Order of two Bloch levels at M in a square lattice with plane group p4

A particle in the infinite continuum has H = −∇² + V, with

V = −0.2 C₁ − 0.3 C₂ + 0.1 C₃
C₁ = cos x + cos y
C₂ = cos x cos y
C₃ = cos(2x + y) + cos(x − 2y)

Lengths are in units of a/2π and energies of (2πħ/a)²/2m, for a square of side a. Reciprocal vectors G = (h, j) have integer entries, and |G|² = h² + j².

At Bloch vector k = (1/2, 1/2), sector A is even under (x, y) → (−y, x). Sector B is odd under (−y, x). Bound their lowest levels, E_A and E_B, and Δ = E_B − E_A.

Bounds are rounded outwards (lower ones down, upper ones up). Percentages and bounds on Δ come from the printed numbers.

Term by term V ≥ −(0.2×2 + 0.3×1 + 0.1×2) = −0.9, and subdividing the cell proves V ≥ v = −0.501.

Sector A has symmetrized waves of kinetic energy 0.5, 2.5, 2.5, …, of which ten are needed.

function | kinetic energy t | mean square
f₁ = cos(x/2) cos(y/2) | 0.5 | 1/4
f₂ = cos(3x/2 + y/2) + cos(x/2 − 3y/2) | 2.5 | 1
f₃ = cos(3x/2 − y/2) + cos(x/2 + 3y/2) | 2.5 | 1
f₄ = cos(3x/2) cos(3y/2) | 4.5 | 1/4
f₅ = cos(5x/2 + y/2) + cos(x/2 − 5y/2) | 6.5 | 1
f₆ = cos(5x/2 − y/2) + cos(x/2 + 5y/2) | 6.5 | 1
f₇ = cos(5x/2 + 3y/2) + cos(3x/2 − 5y/2) | 8.5 | 1
f₈ = cos(5x/2 − 3y/2) + cos(3x/2 + 5y/2) | 8.5 | 1
f₉ = cos(7x/2 + y/2) + cos(x/2 − 7y/2) | 12.5 | 1
f₁₀ = cos(5x/2) cos(5y/2) | 12.5 | 1/4

C₁f₁ = f₁ + (1/4) f₂ + (1/4) f₃
C₂f₁ = (1/4) f₁ + (1/8) f₂ + (1/8) f₃ + (1/4) f₄
C₃f₁ = (1/4) f₂ + (1/2) f₄ + (1/4) f₅ + (1/4) f₇
Vf₁ = −0.275 f₁ − 0.0625 f₂ − 0.0875 f₃ − 0.025 f₄ + 0.025 f₅ + 0.025 f₇
C₁f₃ = f₁ + (1/2) f₂ + f₄ + (1/2) f₆
C₂f₃ = (1/2) f₁ + (1/4) f₂ + (1/4) f₅ + (1/4) f₈
C₃f₃ = f₃ + (1/2) f₉ + f₁₀
Vf₃ = −0.35 f₁ − 0.175 f₂ + 0.1 f₃ − 0.2 f₄ − 0.075 f₅ − 0.1 f₆ − 0.075 f₈ + 0.05 f₉ + 0.1 f₁₀

So f₁ has energy θ = 0.5 − 0.275 = 0.225, and squared couplings (after normalization) w₂ = 0.0625²×4 = 0.015625, w₃ = 0.0875²×4 = 0.030625, w₄ = 0.025² = 0.000625, w₅ = 0.025²×4 = 0.0025 and w₇ = 0.025²×4 = 0.0025. Orthogonal to f₁ and f₃, H ≥ t + v ≥ 2.5 − 0.501 = 1.999. So E = 0.2006 is a lower bound if the Schur complement of H − E on f₁ and f₃ is nonnegative. Each other function lowers that by at most the product of its couplings over t + v − E, which leaves 1/4 × [[a, b], [b, c]], with
a = 0.0244 − 0.015625/1.7984 − 0.000625/3.7984 − 0.0025/5.7984 − 0.0025/7.7984 ≥ 0.01479
c = 9.5976 − 0.1225/1.7984 − 0.04/3.7984 − 0.0625/5.7984 − 0.0225/7.7984 − 0.02/11.7984 ≥ 9.50359
|b| = |−0.35 − 0.04375/1.7984 − 0.005/3.7984 + 0.0075/5.7984| ≤ 0.37436
As a > 0 and ac ≥ b², E_A ≥ 0.2006. From above, f₁ + u f₃ has energy (0.225 − 0.7 u + 10.4 u²)/(1 + 4 u²), and u = 0.037 gives E_A ≤ 0.2122.

Sector B starts at t = 0.5, 2.5, 2.5, …, of which eleven are needed.

function | t | mean square
g₁ = sin(x/2) sin(y/2) | 0.5 | 1/4
g₂ = cos(3x/2 + y/2) − cos(x/2 − 3y/2) | 2.5 | 1
g₃ = cos(3x/2 − y/2) − cos(x/2 + 3y/2) | 2.5 | 1
g₄ = sin(3x/2) sin(3y/2) | 4.5 | 1/4
g₅ = cos(5x/2 + y/2) − cos(x/2 − 5y/2) | 6.5 | 1
g₆ = cos(5x/2 − y/2) − cos(x/2 + 5y/2) | 6.5 | 1
g₇ = cos(5x/2 + 3y/2) − cos(3x/2 − 5y/2) | 8.5 | 1
g₈ = cos(5x/2 − 3y/2) − cos(3x/2 + 5y/2) | 8.5 | 1
g₉ = cos(7x/2 − y/2) − cos(x/2 + 7y/2) | 12.5 | 1
g₁₀ = sin(5x/2) sin(5y/2) | 12.5 | 1/4
g₁₁ = cos(7x/2 + 5y/2) − cos(5x/2 − 7y/2) | 18.5 | 1

C₁g₁ = −g₁ − (1/4) g₂ + (1/4) g₃
C₂g₁ = (1/4) g₁ + (1/8) g₂ − (1/8) g₃ + (1/4) g₄
C₃g₁ = −(1/4) g₂ − (1/2) g₄ + (1/4) g₅ − (1/4) g₇
Vg₁ = 0.125 g₁ − 0.0125 g₂ − 0.0125 g₃ − 0.125 g₄ + 0.025 g₅ − 0.025 g₇
C₁g₄ = −(1/4) g₂ + (1/4) g₃ − (1/4) g₇ + (1/4) g₈
C₂g₄ = (1/4) g₁ − (1/8) g₅ + (1/8) g₆ + (1/4) g₁₀
C₃g₄ = −(1/2) g₁ − (1/4) g₆ + (1/4) g₉ − (1/4) g₁₁
Vg₄ = −0.125 g₁ + 0.05 g₂ − 0.05 g₃ + 0.0375 g₅ − 0.0625 g₆ + 0.05 g₇ − 0.05 g₈ + 0.025 g₉ − 0.075 g₁₀ − 0.025 g₁₁

Here θ = 0.5 + 0.125 = 0.625, and w₂ = 0.0125²×4 = 0.000625, w₃ = 0.0125²×4 = 0.000625, w₄ = 0.125² = 0.015625, w₅ = 0.025²×4 = 0.0025 and w₇ = 0.025²×4 = 0.0025. Keeping g₁ and g₄, with E = 0.6192 below 2.5 − 0.501:
a = 0.0058 − 0.00125/1.3798 − 0.0025/5.3798 − 0.0025/7.3798 ≥ 0.00409
c = 3.8808 − 0.02/1.3798 − 0.02125/5.3798 − 0.02/7.3798 − 0.008125/11.3798 − 0.0025/17.3798 ≥ 3.85878
|b| = |−0.125 − 0.00375/5.3798 + 0.005/7.3798| ≤ 0.12502
As a > 0 and ac ≥ b², E_B ≥ 0.6192. From above, g₁ + u g₄ has energy (0.625 − 0.25 u + 4.5 u²)/(1 + u²), and u = 0.032 gives E_B ≤ 0.6210.

So far 0.407 ≤ Δ ≤ 0.4204, which already puts A lower. Now let P project on a sector's n functions of least kinetic energy, listed above or not. Ritz's upper bound ignores the rest. Schur's lower bound keeps the couplings to them, but lowers V to −0.501 among them. Aronszajn's lowers W = V + 0.501 ≥ 0 to WP(PWP)⁻¹PW, and also bounds the second level, which Temple's inequality needs.

sector | n | Ritz (upper) | Schur | Aronszajn | Temple | (upper − best lower)/splitting | time
A | 1 | 0.225 | 0.198 | 0.201 | 0.195 | 5.8% | 3 ms
A | 3 | 0.20391 | 0.20298 | 0.20299 | 0.20154 | 0.22% | 3 ms
A | 8 | 0.2030792 | 0.2030748 | 0.2030748 | 0.2030542 | 0.0011% | 3 ms
B | 1 | 0.6250 | 0.6186 | 0.6187 | 0.6090 | 1.5% | 3 ms
B | 3 | 0.6244 | 0.6188 | 0.6189 | 0.6126 | 1.3% | 3 ms
B | 8 | 0.6195526 | 0.6195514 | 0.6195514 | 0.6195446 | 0.00029% | 3 ms

Hence 0.4164722 ≤ Δ ≤ 0.4164778, and A is lower. Among all the levels at this k (uncertified), E_A is band 1 and E_B is band 4.

First-order perturbation theory gives Δ = 0.4. Second order gives 0.225 − 0.04625/2 − 0.000625/4 − 0.0025/6 − 0.0025/8 ≈ 0.20099 for A, which is provably too low, by about 0.50% of |Δ|. For B it gives 0.625 − 0.00125/2 − 0.015625/4 − 0.0025/6 − 0.0025/8 ≈ 0.61974, which is provably too high, by about 0.045% of |Δ|.

Against E_B ≈ 0.619551 (from a more precise calculation), at n = 3 the Ritz value, 0.624306, is 0.004755 too high and the Schur bound, 0.618890, is 0.000661 too low. The omitted part of the state has mean kinetic energy 4.7 and mean potential −0.003 (uncertified), where the bound assumes −0.501. Giving every omitted function the least of their kinetic energies, 4.5, makes the Schur bound 0.618225, which multiplies its error by 2.0. Using the floor −0.9 instead makes the Schur bound 0.618214, which multiplies its error by 2.0.